A quantum dot of 21 unit cubes in three layers

Layer 1:
· · · ·
A B C ·
D E F ·
G · · ·

Layer 2:
· · · ·
H I J K
L M N ·
O · · ·

Layer 3:
· · · P
· Q R S
· T U ·
· · · ·

Layers are stacked along z, with x to the right and y up the page. Bound the lowest eigenvalue λ of the continuum −∇² in the union of A to U, with ψ = 0 on its surface. Which shared faces matter most to the lower bound?

Bounds are rounded outwards (lower ones down, upper ones up). Gaps and losses come from the printed bounds.

Enlarging the dot lowers λ, so the enclosing 4×4×3 box gives λ ≥ π²(1/16 + 1/16 + 1/9) ≥ 2.330. The ball of the same volume 21, with a radius just under 1.7115, lies lower too (Faber–Krahn), so λ ≥ π²/1.7115² ≥ 3.369. Along a wall-to-wall chord of length ℓ, the kinetic energy is at least π²/ℓ² per unit probability. Summed over the axis-parallel chords through a point, 1/ℓ² is 1/16 + 1/9 + 1/4 = 61/144 in H, I and J; 1/9 + 1/9 + 1/4 = 17/36 in A, B, C, D, E, F, L, M, N, Q and R; 1/9 + 1/4 + 1/4 = 11/18 in S, T and U; 1/16 + 1/4 + 1 = 21/16 in K; 1/9 + 1/4 + 1 = 49/36 in G and O; 1/4 + 1 + 1 = 9/4 in P. So λ ≥ 61π²/144 ≥ 4.180.

A plane section, which costs at least its own lowest level (certified separately), can replace two of the chords. Each cube then pays for its section and for the chord normal to it.

normal | sections and their lower bounds | a cheapest cube | λ ≥
x | ADGHLO, BEIMQT, CFJNRU 3.56; KPS 9.58 | H: 3.56 + π²/16 | 4.17
y | ABCHIJKQRS 2.31; DEFLMNTU 2.72; GO 12.33; P 19.73 | A: 2.31 + π²/9 | 3.40
z | HIJKLMNO 3.41; ABCDEFG 3.47; PQRSTU 4.66 | I: 3.41 + π²/9 | 4.50

The inscribed 3×2×2 box ABCDEFHIJLMN gives λ ≤ 11π²/18 ≤ 6.032. A better trial state mixes the normalized ground states of three boxes, each extended by zero: u₁ on ABCDEFHIJLMN (3×2×2, level 6.032), u₂ on BCEFIJMNQRTU (2×2×3, level 6.032) and u₃ on IJKQRS (3×1×2, level 13.44). Where they overlap, (∫uᵢuⱼ, ∫∇uᵢ·∇uⱼ) is (0.656, 3.06) for u₁u₂; (0.116, 0.0121) for u₁u₃; (0.394, 1.84) for u₂u₃. These are rounded to the safe side, and ψ = 10u₁ + 10u₂ + u₃ has ∫ψ² ≥ 342.4 and ∫|∇ψ|² ≤ 1868.882, so λ ≤ 5.459.

Hersch's method gives each shared face its own number p, and adds p∫ψ² over that face to the energy on one side and −p∫ψ² on the other, which changes nothing in total. Each cube then separates into intervals with these Robin coefficients at their ends (∞ at walls), and λ is at least the lowest cube's level. The table gives each interval's two coefficients and its ground state, with rounded constants and coordinates measured within the cube, and adds up the exact levels, each rounded down.

cube | x ends: ground state | y | z | level ≥
A | (∞, −0.7): sin(0.921x) | (−0.1, ∞): sin(1.50(1−y)) | (∞, −0.3): sin(1.35z) | 0.84 + 2.26 + 1.82 = 4.92
B | (0.7, 0.4): cos(0.995x − 0.61) | (−0.1, ∞): sin(1.50(1−y)) | (∞, −0.4): sin(1.26z) | 0.99 + 2.26 + 1.59 = 4.84
C | (−0.4, ∞): sin(1.26(1−x)) | (0, ∞): cos(πy/2) | (∞, −0.7): sin(0.921z) | 1.59 + 2.46 + 0.84 = 4.89
D | (∞, −0.4): sin(1.26x) | (2.6, 0.1): sin(1.22y + 0.44) | (∞, −0.3): sin(1.35z) | 1.59 + 1.47 + 1.82 = 4.88
E | (0.4, 0.5): cos(0.914x − 0.41) | (∞, 0.1): sin(1.63y) | (∞, −0.5): sin(1.17z) | 0.83 + 2.66 + 1.35 = 4.84
F | (−0.5, ∞): sin(1.17(1−x)) | (∞, 0): sin(πy/2) | (∞, −0.6): sin(1.05z) | 1.35 + 2.46 + 1.10 = 4.91
G | (∞, ∞): sin(πx) | (∞, −2.6): sinh(2.57y) | (∞, −0.2): sin(1.43z) | 9.86 − 6.61 + 2.05 = 5.30
H | (∞, −1.1): sinh(0.553x) | (−0.1, ∞): sin(1.50(1−y)) | (0.3, ∞): sin(1.74(1−z)) | −0.31 + 2.26 + 3.03 = 4.98
I | (1.1, 0.3): cos(1.07x − 0.80) | (0, ∞): cos(πy/2) | (0.4, 1.1): cos(1.12z − 0.34) | 1.14 + 2.46 + 1.25 = 4.85
J | (−0.3, 2.8): sin(0.938(1−x) + 0.32) | (0.2, ∞): sin(1.69(1−y)) | (0.7, 0.6): cos(1.08z − 0.57) | 0.87 + 2.85 + 1.16 = 4.88
K | (−2.8, ∞): sinh(2.78(1−x)) | (∞, ∞): sin(πy) | (∞, 0.4): sin(1.79z) | −7.72 + 9.86 + 3.20 = 5.34
L | (∞, −0.9): sin(0.542x) | (2.8, 0.1): sin(1.24y + 0.42) | (0.3, ∞): sin(1.74(1−z)) | 0.29 + 1.52 + 3.03 = 4.84
M | (0.9, 0.3): cos(1.01x − 0.73) | (∞, 0): sin(πy/2) | (0.5, 1.1): cos(1.16z − 0.41) | 1.02 + 2.46 + 1.35 = 4.83
N | (−0.3, ∞): sin(1.35(1−x)) | (∞, −0.2): sin(1.43y) | (0.6, 0.6): cos(1.04z − 0.52) | 1.82 + 2.05 + 1.08 = 4.95
O | (∞, ∞): sin(πx) | (∞, −2.8): sinh(2.78y) | (0.2, ∞): sin(1.69(1−z)) | 9.86 − 7.72 + 2.85 = 4.99
P | (∞, ∞): sin(πx) | (−3.8, ∞): sinh(3.80(1−y)) | (∞, ∞): sin(πz) | 9.86 − 14.42 + 9.86 = 5.30
Q | (∞, 0.2): sin(1.69x) | (0, ∞): cos(πy/2) | (−1.1, ∞): sinh(0.553(1−z)) | 2.85 + 2.46 − 0.31 = 5.00
R | (−0.2, 1.9): sin(0.908(1−x) + 0.45) | (0.3, ∞): sin(1.74(1−y)) | (−0.6, ∞): sin(1.05(1−z)) | 0.82 + 3.03 + 1.10 = 4.95
S | (−1.9, ∞): sinh(1.80(1−x)) | (∞, 3.8): sin(2.55y) | (−0.4, ∞): sin(1.26(1−z)) | −3.24 + 6.50 + 1.59 = 4.85
T | (∞, 0.2): sin(1.69x) | (∞, 0): sin(πy/2) | (−1.1, ∞): sinh(0.553(1−z)) | 2.85 + 2.46 − 0.31 = 5.00
U | (−0.2, ∞): sin(1.43(1−x)) | (∞, −0.3): sin(1.35y) | (−0.6, ∞): sin(1.05(1−z)) | 2.05 + 1.82 + 1.10 = 4.97

Hence λ ≥ 4.83, set by M, which beats the planes' 4.50. Subdividing tightens this. Each row below uses the optimal p on its grid for the lower bound, and Rayleigh–Ritz with piecewise triquadratic functions for the upper one. Graded parts grow as 1:3:5 from both ends.

parts per side | numbers p | functions | lower | upper | gap/upper | time
1 | 35 | 77 | 4.90 | 5.16 | 5.0% | 10 ms
2 equal | 392 | 939 | 4.98 | 5.11 | 2.5% | 80 ms
4 equal | 3584 | 9047 | 5.040 | 5.095 | 1.1% | 1.4 s
4 graded | 3584 | 9047 | 5.051 | 5.092 | 0.81% | 1.6 s
6 graded | 12600 | 32387 | 5.069 | 5.090 | 0.41% | 15 s

The undivided cubes give 4.904 with optimal p. Here one face at a time is held at p = 0, a plain Neumann cut, and the others are re-optimized.

face | size of its best p | λ ≥ | loss
J–K | 2.87 | 4.764 | 0.140
M–T | 1.17 | 4.774 | 0.130
H–I | 1.19 | 4.779 | 0.125
I–Q | 1.15 | 4.782 | 0.122
L–M | 0.89 | 4.813 | 0.091
L–O | 2.82 | 4.840 | 0.064
D–G | 2.68 | 4.857 | 0.047
C–J | 0.72 | 4.866 | 0.038
R–S | 1.91 | 4.870 | 0.034
E–M | 0.42 | 4.871 | 0.033
B–I | 0.42 | 4.873 | 0.031
J–R | 0.59 | 4.875 | 0.029
I–J | 0.34 | 4.881 | 0.023
N–U | 0.61 | 4.881 | 0.023

No other face costs more than the last row. The largest p, 3.86 at P–S, isn't the most needed: its two cubes hold <0.1% of the best trial state, and those of J–K hold 10%.